When does a Dirac level dive? Critical couplings of the softened Coulomb field tanh(0.25r)/r in two dimensions

In the continuum in two dimensions (ħ = c = 1, unit mass), the radial Dirac equations are G′ + κG/r = (1 + E − V)F and F′ − κF/r = (1 − E + V)G. Here V = −ζf, with f = tanh(0.25r)/r. For κ = −1/2, 1/2 and −3/2, bound the ζ at which the lowest level reaches the lower continuum, E = −1. Errors are relative to that ζ.

Bounds are rounded outwards (lower ones down, upper ones up). Errors come from the printed numbers.

At E = −1, eliminating F leaves the form ∫[(G′ + κG/r)²/(ζf) + (2 − ζf)G²] dr, which is positive until the level dives. Completing the square with any y(r) gives ζ ≥ inf L, where L = (2 + y′ − 2κy/r)/((1 + y²)f). Setting the form to zero for a trial G, with averages in G², gives ζ ≤ (1 + √(1 + PK))/P, with P = ⟨f⟩ and K = ⟨(G′/G + κ/r)²/f⟩. From a simple start, and with coefficients from convex optimization, each step adds the term that does best and can be rounded and proved in interval arithmetic, with near ties going to the shorter formula. A few of the others, picked by rank, are compared with it, using unrounded and uncertified optima. The tables give L at a few radii, the lower bound's error, and the time to round and prove it. Errors are measured from the middle of a validated node count's interval.

Take κ = −1/2.
1. With y = 0.2, L = (2 + 0.2/r)/(1.04f) ≥ 8.57, tightest at r ≈ 1.3.
2. Adding r/√(25 + r²) removes 90% of the error. That gain would be 97% as large with ln(1 + 0.2r) and 29% with 1/(0.5 + r). The constant drops out. With y = 0.7r/√(25 + r²), y′ + y/r = 0.7(50 + r²)/(25 + r²)^(3/2) and L ≥ 9.079, tightest at r ≈ 1.6.
3. Adding r/(25 + r²) removes 92% of the error. That gain would be 62% as large with r/√(4 + r²) and under 1% with √r. With y = 1.37r/√(25 + r²) − 3.307r/(25 + r²), y′ + y/r = 1.37(50 + r²)/(25 + r²)^(3/2) − 165.35/(25 + r²)² and L ≥ 9.1337, tightest at r ≈ 0 and 2.5.
4. Adding r/√(4 + r²) removes 60% of the error. That gain would be 92% as large with r/(4 + r²) and 30% with e^(−0.2r). With y = 1.47r/√(25 + r²) − 4.04r/(25 + r²) + 0.02r/√(4 + r²), y′ + y/r = 1.47(50 + r²)/(25 + r²)^(3/2) − 202/(25 + r²)² + 0.02(8 + r²)/(4 + r²)^(3/2) and L ≥ 9.1366, tightest at r ≈ 1.1.
A node count gives 9.13854 < ζ < 9.13855.
step | L(0.2) | L(0.73) | L(1.5) | L(2.6) | L(4) | error | time
1 | 11.55 | 8.84 | 8.59 | 9.08 | 10.35 | 6.2% | 10 ms
2 | 9.119 | 9.104 | 9.080 | 9.151 | 9.594 | 0.65% | 50 ms
3 | 9.1339 | 9.1354 | 9.1366 | 9.1340 | 9.1852 | 0.053% | 0.1 s
4 | 9.1390 | 9.1373 | 9.1372 | 9.1375 | 9.1530 | 0.021% | 0.2 s
G = √r e^(−0.57r) has P ≈ 0.231595 and K = ⟨0.57²/f⟩ ≈ 1.41776, so ζ ≤ 9.30 (1.8%). G = √r e^(−0.14r²) has P ≈ 0.234049 and K = ⟨(0.28r)²/f⟩ ≈ 1.27980, so ζ ≤ 9.1433 (0.052%).

Take κ = 1/2.
1. With y = −0.2, L = (2 + 0.2/r)/(1.04f) ≥ 8.5, tightest at r ≈ 1.3.
2. Adding 1/√r removes 92% of the error. That gain would be 96% as large with 1/(0.5 + r). With y = 1.06 − 1.706/√r, y′ − y/r = −1.06/r + 2.559/r^(3/2) and L ≥ 10.01, tightest at r ≈ 0.69 and 2.6.
3. Adding r/(0.5 + r) removes 64% of the error. That gain would be 96% as large with r e^(−0.5r). With y = 7 − 4.153/√r − 5.27r/(0.5 + r), y′ − y/r = −7/r + 6.2295/r^(3/2) + 5.27r/(0.5 + r)² and L ≥ 10.093, tightest at r ≈ 0.22 and 2.5.
A node count gives 10.1389 < ζ < 10.1390.
step | L(0.4) | L(1.2) | L(2.2) | L(3.3) | L(5) | error | time
1 | 9.6 | 8.6 | 8.8 | 9.6 | 11.6 | 16% | 10 ms
2 | 10.32 | 10.12 | 10.04 | 10.10 | 10.92 | 1.3% | 70 ms
3 | 10.136 | 10.104 | 10.098 | 10.142 | 10.638 | 0.45% | 0.1 s
G = r^(3/2) e^(−0.79r) has P ≈ 0.219182 and K = ⟨(2/r − 0.79)²/f⟩ ≈ 2.57404, so ζ ≤ 10.27 (1.3%). G = r^(3/2) e^(−0.15r²) has P ≈ 0.221865 and K = ⟨(2/r − 0.3r)²/f⟩ ≈ 2.55837, so ζ ≤ 10.151 (0.12%).

Take κ = −3/2.
1. With y = 0.3, L = (2 + 0.9/r)/(1.09f) ≥ 9.71, tightest at r ≈ 2.2.
2. Adding r/√(100 + r²) removes 97% of the error. That gain would be 94% as large with r/(100 + r²). The constant drops out. With y = 1.43r/√(100 + r²), y′ + 3y/r = 1.43(400 + 3r²)/(100 + r²)^(3/2) and L ≥ 10.247, tightest at r ≈ 2.6.
3. Adding r/(100 + r²) removes 97% of the error. That gain would be 83% as large with r/√(25 + r²). With y = 2.15r/√(100 + r²) − 7.3515r/(100 + r²), y′ + 3y/r = 2.15(400 + 3r²)/(100 + r²)^(3/2) − 14.703(200 + r²)/(100 + r²)² and L ≥ 10.26375, tightest at r ≈ 0 and 3.0.
A node count gives 10.264273 < ζ < 10.264274.
step | L(0.7) | L(1.5) | L(2.3) | L(3.4) | L(5) | error | time
1 | 12.18 | 9.98 | 9.72 | 10.22 | 11.79 | 5.4% | 10 ms
2 | 10.282 | 10.264 | 10.249 | 10.261 | 10.400 | 0.17% | 50 ms
3 | 10.26385 | 10.26401 | 10.26391 | 10.26389 | 10.27180 | 0.0051% | 0.1 s
G = r^(3/2) e^(−0.79r) has P ≈ 0.219182 and K = ⟨0.79²/f⟩ ≈ 2.88786, so ζ ≤ 10.40 (1.3%). G = r^(3/2) e^(−0.15r²) has P ≈ 0.221865 and K = ⟨(0.3r)²/f⟩ ≈ 2.87468, so ζ ≤ 10.276 (0.11%).

The local and trial bounds alone prove that κ = −1/2 dives before κ = 1/2, and prove that κ = 1/2 dives before κ = −3/2.